A sum of squares for five Pauli strings on five qubits

Each site has a spin ½ with Pauli matrices X, Y, Z, and a string is a product of these. Enclose the lowest eigenvalue E₀ of
  (a) H = 2X₁X₂ − 3Z₂Z₄ + X₃Y₄ − 2Z₃Z₅ − 2Z₂X₃X₄
  (b) H = −X₁X₂ − Z₂Z₄ − 2X₃Y₄ + 2Z₃Z₅ + 2Z₂X₃X₄
  (c) H = 2X₁X₂ − Z₂Z₄ − 2X₃Y₄ − 2Z₃Z₅ − 2Z₂X₃X₄

Bounds are rounded outwards (lower ones down, upper ones up). Unless stated otherwise, percentages come from the rounded numbers as printed.

(a) Giving each term its own lowest eigenvalue, E₀ ≥ −10. The aim is to write the energy as a constant plus squares A†A, whose means cannot be negative. In A†A, two strings with real coefficients leave a cross term only if they commute, and a relative factor i reverses that. Take
  A₁ = 1 + 9X₃Y₄ + 4iZ₂Z₄ + 2iX₁Y₂Z₄ + 8iY₃Y₄Z₅
    A₁†A₁ = 166 + 18X₃Y₄ − 72Z₂X₃X₄ − 36X₁Y₂X₃X₄ − 144Z₃Z₅
  A₂ = 4 + 2X₁X₂ − 3Z₂Z₄ + (−1 + i)Z₂X₃X₄
    A₂†A₂ = 31 + 16X₁X₂ − 24Z₂Z₄ − 8Z₂X₃X₄ + 4X₁Y₂X₃X₄ + 6X₃Y₄
Let W = A₁†A₁ + 9A₂†A₂, and compare it with the energy term by term:
operator | coefficient in W | in 72H
X₁X₂ | 9·16 = 144 | 144
Z₂Z₄ | 9·(−24) = −216 | −216
X₃Y₄ | 18 + 9·6 = 72 | 72
Z₃Z₅ | −144 | −144
Z₂X₃X₄ | −72 + 9·(−8) = −144 | −144
X₁Y₂X₃X₄ | −36 + 9·4 = 0 | 0
1 | 166 + 9·31 = 445 | 0
So 72H = W − 445. As ⟨W⟩ ≥ 0, E₀ ≥ −445/72 ≥ −6.1806.

For an upper bound, start from the uniform mixture with Z₂Z₄ = Z₃Z₅ = 1. With c = cos θ and s = sin θ, U = exp(iθG/2) has U†PU = cP + i·sPG if P anticommutes with G. Apply U in turn for
  G = X₁Y₂Z₄, c₁ = 4/5, s₁ = 3/5
  G = Z₂Y₃X₄Z₅, c₂ = 12/13, s₂ = −5/13
  G = Y₃Y₄Z₅, c₃ = 40/41, s₃ = 9/41
Only products of the fixed strings have nonzero means in the starting state, so ⟨X₁X₂⟩ = −s₁c₂ = −36/65, ⟨Z₂Z₄⟩ = c₁c₂c₃ = 384/533, ⟨X₃Y₄⟩ = −c₂s₃ = −108/533, ⟨Z₃Z₅⟩ = c₂c₃ = 480/533, ⟨Z₂X₃X₄⟩ = −s₂ = 5/13. This gives ⟨H⟩ = 2·(−36/65) − 3·(384/533) − 108/533 − 2·(480/533) − 2·(5/13) ≤ −6.0420.

Hence −6.1806 ≤ E₀ ≤ −6.0420, a gap of 2.3% of the trial energy's depth below the spectrum's mean (at 0). Numerically (uncertified) E₀ ≈ −6.0800, so the lower bound has 73% of the slack. Of the unrounded lower bound's slack in the ground state, in shares rounded to add up, the squares in turn hold 47%, 53%.

(b) Term by term, E₀ ≥ −8. Take
  A₁ = 4 − 10Z₂Z₄ − 3iX₃Y₄ + 6iX₁Y₂Z₄ − 2iY₃Y₄Z₅
    A₁†A₁ = 165 − 80Z₂Z₄ + 60Z₂X₃X₄ − 120X₁X₂ + 40Z₂Y₃X₄Z₅
  A₂ = 6 − 4X₃Y₄ + 4Z₃Z₅ + (3 + i)Z₂X₃X₄
    A₂†A₂ = 78 − 48X₃Y₄ + 48Z₃Z₅ + 36Z₂X₃X₄ − 8Z₂Z₄ − 8Z₂Y₃X₄Z₅
Let W = A₁†A₁ + 5A₂†A₂:
operator | in W | in 120H
X₁X₂ | −120 | −120
Z₂Z₄ | −80 + 5·(−8) = −120 | −120
X₃Y₄ | 5·(−48) = −240 | −240
Z₃Z₅ | 5·48 = 240 | 240
Z₂X₃X₄ | 60 + 5·36 = 240 | 240
Z₂Y₃X₄Z₅ | 40 + 5·(−8) = 0 | 0
1 | 165 + 5·78 = 555 | 0
So 120H = W − 555. Thus E₀ ≥ −37/8 = −4.625.

For an upper bound, take these blocks side by side (unnormalized, with Z = 1 on ↑):
  |↑⟩ − |↓⟩ on site 1, with ⟨X₁⟩ = −1
  7|↑↑↑⟩ + (−2 + 2i)|↑↓↓⟩ + (−3 − i)|↓↑↑⟩ + (−1 − 2i)|↓↓↓⟩ on sites 2, 3 and 4, with ⟨X₂⟩ = −23/36, ⟨Z₃⟩ = 23/36, ⟨Z₂Z₄⟩ = 1/2, ⟨X₃Y₄⟩ = 19/36, ⟨Z₂X₃X₄⟩ = −19/36
  |↓⟩ on site 5, with ⟨Z₅⟩ = −1
A term's mean is the product of its parts' means in the blocks. This gives ⟨H⟩ = −(−1)·(−23/36) − 1/2 − 2·(19/36) + 2·(23/36)·(−1) + 2·(−19/36) = −163/36 ≤ −4.5277.

Hence −4.625 ≤ E₀ ≤ −4.5277, a gap of 2.1% of the trial energy's depth below the spectrum's mean (at 0). Numerically E₀ ≈ −4.5747, so the lower bound has 52% of the slack. The squares hold 69%, 31%.

(c) Term by term, E₀ ≥ −9. Take
  A₁ = 2 − 3X₃Y₄ − iZ₂Z₄ − 2iY₃Y₄Z₅
    A₁†A₁ = 18 − 12X₃Y₄ − 6Z₂X₃X₄ − 12Z₃Z₅
  A₂ = 5Z₂ − 2Z₄ + 4iX₁Y₂ − 2X₃X₄
    A₂†A₂ = 49 − 20Z₂Z₄ + 40X₁X₂ − 20Z₂X₃X₄
Let W = 10A₁†A₁ + 3A₂†A₂:
operator | in W | in 60H
X₁X₂ | 3·40 = 120 | 120
Z₂Z₄ | 3·(−20) = −60 | −60
X₃Y₄ | 10·(−12) = −120 | −120
Z₃Z₅ | 10·(−12) = −120 | −120
Z₂X₃X₄ | 10·(−6) + 3·(−20) = −120 | −120
1 | 10·18 + 3·49 = 327 | 0
So 60H = W − 327. Thus E₀ ≥ −5.45.

For an upper bound, start from the uniform mixture with X₁X₂ = −1, Z₃Z₅ = 1. Apply U in turn for
  G = Y₃Y₄Z₅, c₁ = 21/29, s₁ = −20/29
  G = X₁Y₂X₃X₄, c₂ = 12/13, s₂ = −5/13
  G = X₁Y₂Z₄, c₃ = 24/25, s₃ = −7/25
Then ⟨X₁X₂⟩ = −c₂c₃ = −288/325, ⟨Z₂Z₄⟩ = −c₂s₃ = 84/325, ⟨X₃Y₄⟩ = −s₁c₂c₃ = 1152/1885, ⟨Z₃Z₅⟩ = c₁c₂ = 252/377, ⟨Z₂X₃X₄⟩ = −s₂ = 5/13. This gives ⟨H⟩ = 2·(−288/325) − 84/325 − 2·(1152/1885) − 2·(252/377) − 2·(5/13) ≤ −5.3591.

Hence −5.45 ≤ E₀ ≤ −5.3591, a gap of 1.7% of the trial energy's depth below the spectrum's mean (at 0). Numerically E₀ ≈ −5.3852, so the lower bound has 71% of the slack. The squares hold 45%, 55%.